A correlation in the Ising antiferromagnet on the edge-decorated cubic lattice

The infinite edge-decorated cubic lattice has sites A, B, C and D in each cell (x,y,z). The bonds are A–C, A–C(0,0,−1), B–C, B–C(−1,0,0), C–D, C–D(0,−1,0) and their translates, where a bare letter means cell 0. Each site has a spin + or −, and δᵢⱼ is 1 for equal spins and 0 otherwise. The Boltzmann weight has a factor (2/5)^δᵢⱼ for each bond. Up to a shift of the energy's zero, that is H = −ΣJσᵢσⱼ with βJ = −0.458. Bound ⟨δᵢⱼ⟩ on sites B and C(−1,0,0), averaged over the lattice's symmetries, in any periodic Gibbs state.

Bounds are rounded outwards (lower ones down, upper ones up), and the gaps between them come from the printed numbers.

Averaging over lattice symmetries and reversing all spins keeps a state Gibbs. In a Gibbs state any finite set of free sites has Boltzmann probabilities given its boundary (the Dobrushin–Lanford–Ruelle equations), but the boundary's distribution is unknown. So any quantity's average lies between its least and greatest conditional mean, and terms that average to zero by symmetry may be added to it first. The tables give these conditional means, with one boundary state for each distinct row of means, and in each ⟨X⟩ is the wanted average.

Let site 0 = A be free, with the boundary 1 = C, 2 = C(0,0,−1). Take X = (δ₀₁ + δ₀₂)/2.
boundary | odds +:− | X
++ | 4:25 | 4/29
+− | 1:1 | 1/2
X is least at ++, so ⟨X⟩ ≥ 4/29. X is greatest at +−, so ⟨X⟩ ≤ 1/2.

Let sites 0 = C(0,0,−1) and 1 = A be free, with the boundary 2 = A(0,0,−1), 3 = B(0,0,−1), 4 = B(1,0,−1), 5 = D(0,0,−1), 6 = D(0,−1,−1), 7 = C. Take X = δ₀₁ and Y = (δ₀₂ + δ₀₃ + δ₀₄ + δ₀₅ + δ₀₆ + δ₁₇)/6. By symmetry ⟨X⟩ = ⟨Y⟩.
boundary | odds ++:+−:−+:−− | X | Y | X + (1/11)(X − Y) | X − (2/5)(X − Y)
++++++ | 64:400:15625:15625 | 0.495 | 0.095 | 0.531 | 0.335
+++++− | 64:64:15625:2500 | 0.1405 | 0.0293 | 0.151 | 0.096
++++−+ | 16:100:625:625 | 0.469 | 0.287 | 0.486 | 0.396
++++−− | 16:16:625:100 | 116/757 | 0.21334 | 0.14777 | 0.177
+++−−+ | 4:25:25:25 | 29/79 | 36/79 | 0.359 | 159/395
+++−−− | 4:4:25:4 | 8/37 | 15/37 | 0.199 | 0.292
X + (1/11)(X − Y) is least at ++++−−, so ⟨X⟩ ≥ 0.1477. X − (2/5)(X − Y) is greatest at +++−−+, so ⟨X⟩ ≤ 159/395.

Let sites 0 = B(0,0,−1), 1 = C(0,0,−1) and 2 = A be free, with the boundary 3 = C(−1,0,−1), 4 = A(0,0,−1), 5 = B(1,0,−1), 6 = D(0,0,−1), 7 = D(0,−1,−1), 8 = C. Take X = (δ₀₁ + δ₁₂)/2, Y = (δ₀₈ + δ₂₃)/2, V = (δ₃₆ + δ₃₇ + δ₆₈ + δ₇₈)/4 and W = (δ₁₄ + δ₁₅)/2. By symmetry ⟨Y⟩ = ⟨V⟩ and ⟨X⟩ = ⟨W⟩.
boundary | X | Y | V | W | X + (1/23)(Y − V) + (1/20)(X − W) | X + (1/10)(Y − V) − (2/11)(X − W)
++++++ | 0.4815 | 0.4815 | 1 | 0.0511 | 0.480 | 0.351
+++++− | 37/116 | 79/116 | 1/2 | 16/641 | 0.342 | 0.284
++++−+ | 0.4089 | 0.4089 | 1/2 | 0.2517 | 0.413 | 0.3712
++++−− | 37/116 | 79/116 | 1/2 | 4/29 | 0.336 | 0.304
+++−−+ | 0.255 | 0.255 | 0 | 0.678 | 0.245 | 0.357
+++−−− | 37/116 | 79/116 | 1/2 | 1/2 | 0.318 | 0.370
++−+++ | 0.409 | 0.409 | 1 | 1/2 | 0.379 | 0.366
++−+−+ | 0.255 | 0.255 | 1/2 | 1/2 | 0.232 | 0.275
++−−−+ | 148/905 | 148/905 | 0 | 1/2 | 0.154 | 0.241
+−−+++ | 0.2546 | 0.2546 | 1 | 0.3223 | 0.219 | 0.192
+−−+−+ | 148/905 | 148/905 | 1/2 | 64/905 | 0.1535 | 0.113
+−−−−+ | 0.142 | 0.142 | 0 | 0.012 | 0.155 | 0.133
X + (1/23)(Y − V) + (1/20)(X − W) is least at +−−+−+, so ⟨X⟩ ≥ 0.1535. X + (1/10)(Y − V) − (2/11)(X − W) is greatest at ++++−+, so ⟨X⟩ ≤ 0.3712.

Using every such identity gives a linear program for the boundary states' probabilities. Each row below adds one set of free sites, which replaces any that it contains. Gaps are relative to |⟨δᵢⱼ⟩ − 1/2|, the distance from random states, which is 0.222 at the Monte Carlo estimate ⟨δᵢⱼ⟩ ≈ 0.278.
region added | unknowns | ⟨δᵢⱼ⟩ ≥ | ⟨δᵢⱼ⟩ ≤ | gap | time
each single site | 8 | 0.137 | 0.500 | 164% | 0.02 s
C(0,0,−1), A | 12 | 0.156 | 0.398 | 109% | 0.02 s
A, C, A(0,0,1) | 10 | 0.168 | 0.370 | 91% | 0.02 s
B(0,0,−1), C(0,0,−1), A | 26 | 0.173 | 0.354 | 82% | 0.04 s
D(0,−1,−1), B(0,0,−1), C(0,0,−1), A | 20 | 0.173 | 0.338 | 74% | 0.04 s
A, B, C, B(1,0,0), A(0,0,1) | 20 | 0.173 | 0.327 | 69% | 0.04 s
D(0,−1,0), A, B, C, B(1,0,0), A(0,0,1) | 12 | 0.173 | 0.319 | 66% | 0.03 s
D(0,−1,0), A, B, C, D, B(1,0,0), A(0,0,1) | 6 | 0.173 | 0.319 | 66% | 0.04 s
D(0,−1,0), C(−1,0,0), A, B, C, D, B(1,0,0), A(0,0,1) | 110 | 0.211 | 0.311 | 45% | 1 s
A, B, C, B(1,0,0), A(0,0,1), B(0,0,1), C(0,0,1), B(1,0,1), A(0,0,2) | 226 | 0.218 | 0.310 | 41% | 6 s

In row 8, the range is [0.173, 0.319] from one region and its own symmetries alone, the same with identities between single sites and the same with those between pairs. The largest shifts, in total variation, that each neighbour alone can cause in a site's distribution sum to as much as 6×21/58 ≈ 2.17, so Dobrushin's criterion does not apply. With the weight (2/5)^(δᵢⱼ) changed to w^(δᵢⱼ), row 8 gives [0.027, 0.264] at w = 1/6, [0.063, 0.280] at w = 1/4, [0.340, 0.383] at w = 3/5 and [0.421, 0.431] at w = 3/4.